Stability against breakup of p p e⁺ e⁻ e⁻

Five point charges move in continuous three-dimensional space, with H = Σ pᵢ²/2mᵢ + Σᵢ<ⱼ qᵢqⱼ/rᵢⱼ and ħ = 1. Particles 1 to 5 are p, p, e⁺, e⁻, e⁻, with charges +1, +1, +1, −1, −1 and masses 1836.15, 1836.15, 1, 1, 1 in electron masses, so that energies are in hartree. Only Coulomb forces act, and nothing decays. E is the bottom of the spectrum, at zero total momentum, with identical particles symmetric in space. Labels such as 14 name groups of particles. Is there a bound state, and by how much?

All bounds are rounded outwards (lower ones down, upper ones up). Percentages come from the printed numbers and, except the first trial function's, are rounded down.

By the HVZ theorem the continuum starts at the lowest breakup into two fragments. A trial energy proves binding only against lower bounds on those. A fragment with no attraction counts as 0, and a pair with attraction −g/r and ν = 1/mᵢ + 1/mⱼ has −g²/(2ν). Triples are bounded below by a verified local energy (Barta) or by their pairs, and quadruples by a splitting into triples or by H₂'s clamped-nuclei curve. Upper bounds come from Gaussians or from their own breakups. Rounded outwards:
14 (p e⁻), 15, 24, 25: g = 1, ν = 1/1836.15 + 1, energy [−0.49973, −0.49972]
34 (e⁺ e⁻), 35: g = 1, ν = 2, energy −0.25
124 (p p e⁻), 125: [−0.59843, −0.59664], at least 19% below its pair 14
134 (p e⁺ e⁻), 135, 234, 235: [−0.50048, −0.49972], not shown to be below its pair 14
145 (p e⁻ e⁻), 245: [−0.53002, −0.52744], at least 5.5% below its pair 14
345 (e⁺ e⁻ e⁻): [−0.26380, −0.26200], at least 4.8% below its pair 34
1234 (p p e⁺ e⁻), 1235: [−0.72721, −0.59664]
1245 (p p e⁻ e⁻): [−1.16520, −1.16285]
1345 (p e⁺ e⁻ e⁻), 2345: [−0.90585, −0.78880]

The breakups, up to symmetry, are:
fragments | their charges | energy
1245 + 3 | 0, +1 | [−1.16520, −1.16285]
134 + 25 | +1, 0 | [−1.00021, −0.99944]
124 + 35 | +1, 0 | [−0.84843, −0.84664]
1345 + 2 | 0, +1 | [−0.90585, −0.78880]
1234 + 5 | +2, −1 | [−0.72721, −0.59664]
145 + 23 | −1, +2 | [−0.53002, −0.52744]
345 + 12 | −1, +2 | [−0.26380, −0.26200]
123 + 45 | +3, −2 | 0
The lowest is 1245 + 3.

A first trial function is exp(−Σ aᵢⱼrᵢⱼ²), with a₁₄ = a₁₅ = a₂₄ = a₂₅ = 0.12, a₃₄ = a₃₅ = 4.8×10⁻⁴ and the rest zero. Its kinetic energy is (3/2)Σaν ≈ (3/2)(4 × 0.12 × 1.001 + 2 × 4.8×10⁻⁴ × 2) ≈ 0.724. Each ⟨1/r⟩ is √(8/(πΩ)), where Ω is the pair's resistance in a network of conductances aᵢⱼ: Ω₁₂ = 8.333, Ω₁₃ = Ω₂₃ = 1046, Ω₁₄ = Ω₁₅ = Ω₂₄ = Ω₂₅ = 6.246, Ω₃₄ = Ω₃₅ = 1044, Ω₄₅ = 8.317. The potential energy is 0.5528 + 2 × 0.04934 − 4 × 0.6385 − 2 × 0.04939 + 0.5533 ≈ −1.448. The total, about −0.724, is 38% short of −1.16520.

Sums of such Gaussians, symmetrized and with every aᵢⱼ locally optimized as a random search adds terms, under a growing cap on their widths, give in ball arithmetic the upper bounds U. Margins are relative, and rounded down.
Gaussians | U | margin below −1.16520 | below −1.16285 (no proof) | seconds
1 | −0.949 | −18.6% | −18.4% | 0.08
4 | −1.100 | −5.60% | −5.41% | 0.4
12 | −1.143 | −1.91% | −1.71% | 1.3
35 | −1.15547 | −0.836% | −0.635% | 2.7
100 | −1.15941 | −0.497% | −0.296% | 7.5
300 | −1.16108 | −0.354% | −0.153% | 42

The best U stays 0.0018 above the fragments' upper bound, with ⟨r₃₄⟩ = 22 in the last trial state. So no binding is found, though these bounds don't exclude it. A separate splitting of H into triples gives E ≥ −1.9181, so the binding energy is at most 0.756.